Delsarte–Yudin and Cohn–Woo three-point bounds for 24 axes on ℝP⁴ with the Riesz repulsion 1/r^(3/2)

N = 24 undirected axes in ℝ⁵ act as classical particles. Two at an angle θ have the distance r = sin θ. The energy E sums 1/r^(3/2) over all 276 pairs, and E₀ is its minimum.

Bounds are rounded outwards (lower ones down, upper ones up). The percentages that pairs and triples leave or close come from the printed bounds.

With t = cos²θ, a pair has f(t) = 1/(1 − t)^(3/4). The zonal polynomials of ℝP⁴ are P₁ = (5t − 1)/4, P₂ = (21t² − 14t + 1)/8, P₃ = (429t³ − 495t² + 135t − 5)/64, P₄ = (2431t⁴ − 4004t³ + 2002t² − 308t + 7)/128, … By the addition theorem, each structure factor S_k = 1 + (1/12) Σ_pairs P_k(t) is a sum of squares. For h = Σ c_k P_k,
E = 288 c₀ − 12 h(1) + Σ_pairs (f − h) + 12 Σ_(k≥1) c_k S_k,
so E₀ ≥ 288 c₀ − 12 h(1) if h ≤ f and c₁, c₂, … ≥ 0.

Where should h touch f? The uniform moments are ⟨t^j⟩ = 1/5, 3/35, 1/21, … If S₁ to S_m vanished, a particle's 23 partners would have Σ t^j = 24⟨t^j⟩ − 1 = 19/5, 37/35, 1/7, … up to j = m. Rule m, the Gauss or Radau quadrature for these sums, puts w partners at each root t of a polynomial. As f's derivatives are nonnegative, its Hermite interpolant there is an h ≤ f. Each has c_k ≥ 0, and proves E₀ ≥ 12 Σ w f. The last column is the rule's own 1 + Σ w P_(m+1)(t), which no real configuration can make negative. All entries are calculated from the unrounded t and w.
m | polynomial | t (w) | f(t) | lower bound | S_(m+1)
1 | 115t − 19 | 0.165 (23) | 1.145 | 316.03 | −1.1
2 | t(133t − 37) | 0 (9.34), 0.278 (13.66) | 1.000, 1.277 | 321.401 | 1.0
At m = 3, 189t² + 14t − 11 has a root outside (0, 1). Rule 2 has S₄ = 2.0, S₅ = −0.096, S₆ = 1.5, S₇ = 1.1, S₈ = 0.84. Imposing S_k ≥ 0 up to k = 14 gives 321.438.

For an explicit h of degree 2, round the nodes to 0, 0.3, 0.3 (doubled where h is tangent). Calculated unrounded and shown to 5 decimals, f's divided differences are
order 0: 1, 1.3067, 1.3067
order 1: 1.02234, 1.40004
order 2: 1.25899
h = 1 + 1.02234t + 1.25899t(t − 0.3)
= 1 + 0.64464t + 1.25899t²
= 1.23684 + 1.18718 P₁ + 0.47962 P₂.
Here f − h = t(t − 0.3)² f⁽³⁾(ξ)/6 ≥ 0, h(1) = 2.90364 and E₀ ≥ 321.36.

Could real particles follow rule 2? Call its shells A, B. The polynomials ℓ_a = Σ ℓ_ak P_k that are 1 on shell a and 0 on the others are 0.2811 − 2.8757 P₁, 0.7189 + 2.8757 P₁. Sums of their products would be uniform averages, so a pair in shell c, at t, would carry 24 Σ ℓ_ak ℓ_bk P_k(t)/n_k − ℓ_a(1)δ_bc − ℓ_b(1)δ_ac triangles with the other sides a and b, where n_k = 1, 14 counts harmonics. The table uses the unrounded t and ℓ.
ab on c | Gram determinant (best signs) | count
AA on A | 1 | 3.541
AB on A | 0.722 | 4.799
BB on A | 0.444 | 8.86
AA on B | 0.722 | 3.282
AB on B | 0.444 | 6.059
BB on B | 0.459 | 6.601
The counts aren't all integers.

For three distinct particles x, y, z let u = x·y, v = x·z, p = y·z − uv and q = (1 − u²)(1 − v²). The zonal polynomials of the azimuths about x become Q₀ = 1, Q₁ = p, Q₂ = (4p² − q)/3, Q₃ = 2p³ − pq, Q₄ = (16p⁴ − 12p²q + q²)/5, Q₅ = (16p⁵ − 16p³q + 3pq²)/3, … Averaged over triples, for i, j of the parity of k, M_k[i, j] = 22⟨u^i v^j Q_k⟩ + ⟨u^(i+j) (1 − u²)^k⟩ is positive semidefinite, by the same addition theorem, and the Gram determinant requires q ≥ p². A semidefinite program adds this up to total degree D, and interval arithmetic verifies its bound.
D | moments | nearest shells t (w) with w > 0.06, uncertified | lower bound | seconds
8 | 14 | 0.004 (9.6), 0.28 (13.4) | no gain | 0.4
12 | 33 | 0 (8.6), 0.09 (1.5), 0.28 (12.5), 0.36 (0.4) | 321.494 | 0.3
16 | 63 | 0.0001 (7.1), 0.05 (2.8), 0.17 (1.3), 0.29 (11.7) | 321.567 | 0.8
20 | 107 | 0.0002 (8), 0.06 (1.4), 0.14 (2), 0.29 (11.1), 0.36 (0.6) | 321.590 | 8.1
24 | 168 | 0.003 (8.8), 0.15 (3), 0.3 (11.2) | 321.592 | 38

The best of 1000 numerical descents has, numerically, 3 kinds of site (9 + 9 + 6). Its pairs lie at t = 1×10⁻⁵ (×81), 0.030 (×18), 0.094 (×18), 0.151 (×18), 0.206 (×36), 1/4 (×6), 0.281 (×9), 0.292 (×36), 0.345 (×18), 0.347 (×36), where f = 1.000, 1.023, 1.077, 1.130, 1.189, 1.241, 1.281, 1.295, 1.373, 1.377 (at the unrounded t). Its verified energy gives 321.592 ≤ E₀ ≤ 321.835. Random positions average 361.84, so the correlation energy (the amount that the upper bound saves) is 40.01. Pairs alone leave 0.99% of the correlation energy. Triples close 0% of that at D = 8, 14.1% at D = 12, 32.5% at D = 16, 38.3% at D = 20 and 38.8% at D = 24, leaving 0.61%.

At D = 16 the gain over pairs (uncertified) falls to 87% without q ≥ p², 33% without M₁, 4% without M₂, 37% without M₃, 80% without M₄ and 66% without M₅. It stays above 95% without M₀. These tests don't cover the other constraints. At D = 24, S₁ to S₆ are 0.00011, 0.0023, 1.1, 1.8, 0.16, 1.3 in the relaxed optimum and 0.00043, 0.011, 1.1, 1.6, 0.36, 1.2 in the trial. On the trial, the certificate's slack comes from M₅ (38%), penalized triangles (24%), M₂ (20%), M₃ (7%) and smaller terms (11%). No pair's slack can exceed the gap, so interval bounds on it show that a ground state has every r ≥ 0.24.